Ground state of 8 logarithmic charges on the interval (0, 1) beside 2 fixed charges

8 classical unit charges move on the interval (0, 1), with the pair energy −ln|x − x′|. Each also has the energy U(x) = −5 ln|x| − 5 ln|x − 1|, from a charge 5 fixed at 0 and a charge 5 fixed at 1. Find the lowest energy E₀, and how close small clusters come to it from below.

Bounds are rounded outwards (lower ones down, upper ones up). Gaps come from the printed bounds.

With the order fixed, every term is convex, so the energy lies above its tangent plane and a stationary point is that sector's minimum. Following Stieltjes, let y = Π(x − x_i). The force on x_i from the other mobile charges is y″/(2y′), and must equal U′ = −5/x − 5/(x − 1). So (x² − x)y″ + (20x − 10)y′ vanishes at all 8 zeros of y, and is a multiple of y. The leading power fixes the factor as 216.

The operator acts as x ↦ 20x − 10, x² ↦ 42x² − 22x, x³ ↦ 66x³ − 36x², x⁴ ↦ 92x⁴ − 52x³, x⁵ ↦ 120x⁵ − 70x⁴, x⁶ ↦ 150x⁶ − 90x⁵, x⁷ ↦ 182x⁷ − 112x⁶, x⁸ ↦ 216x⁸ − 136x⁷. Matching powers from the top, each coefficient is the one before times −4, −56/33, −15/16, −35/62, −26/75, −6/29, −11/98, −5/108, so y is proportional to the shifted Jacobi polynomial 534006x⁸ − 2136024x⁷ + 3624768x⁶ − 3398220x⁵ + 1918350x⁴ − 665028x³ + 137592x² − 15444x + 715, with zeros at 0.153, 0.246, 0.345, 0.448, 0.552, 0.655, 0.754, 0.847.

The energy needs only symmetric functions. The discriminant Π(x_i − x_j)² is 2⁴·3⁻²¹·5⁵·7⁷·11⁻¹¹·13⁶·29⁻⁹·31⁻¹¹, while |y(0)| = 2⁻¹·3⁻³·5·13·29⁻¹·31⁻¹ and |y(1)| = 2⁻¹·3⁻³·5·13·29⁻¹·31⁻¹. So
E₀ = 8 ln 2 + 40.5 ln 3 − 12.5 ln 5 − 3.5 ln 7 + 5.5 ln 11 − 13 ln 13 + 14.5 ln 29 + 15.5 ln 31,
which lies between 105.006989 and 105.006990.

Cluster bounds, for comparison. Averaging over all subsets of m charges, E is 56/(m(m − 1)) times the mean energy of a subset in the weaker field tU, with t = (m − 1)/7. The same equation gives a subset's minimum. The last column is the gap per pair, relative to the unit coupling.
m | t | polynomial | best positions | minimum | factor | lower bound | gap
2 | 1/7 | 27x² − 27x + 5 | 0.245, 0.755 | 3.08410 | 28 | 86.354 | 67%
3 | 2/7 | 122x³ − 183x² + 81x − 10 | 0.207, 0.5, 0.793 | 10.13278 | 28/3 | 94.572 | 37%
4 | 3/7 | 5130x⁴ − 10260x³ + 7128x² − 1998x + 185 | 0.186, 0.39, 0.61, 0.814 | 21.11911 | 14/3 | 98.555 | 23%
5 | 4/7 | 5934x⁵ − 14835x⁴ + 14030x³ − 6210x² + 1269x − 94 | 0.173, 0.33, 0.5, 0.67, 0.827 | 36.07967 | 14/5 | 101.023 | 14%
6 | 5/7 | 218583x⁶ − 655749x⁵ + 784485x⁴ − 476055x³ + 153360x² − 24624x + 1520 | 0.164, 0.292, 0.429, 0.571, 0.708, 0.836 | 55.03794 | 28/15 | 102.737 | 8.1%
7 | 6/7 | … | 0.158, 0.265, 0.38, 0.5, 0.62, 0.735, 0.842 | 78.00987 | 4/3 | 104.013 | 3.5%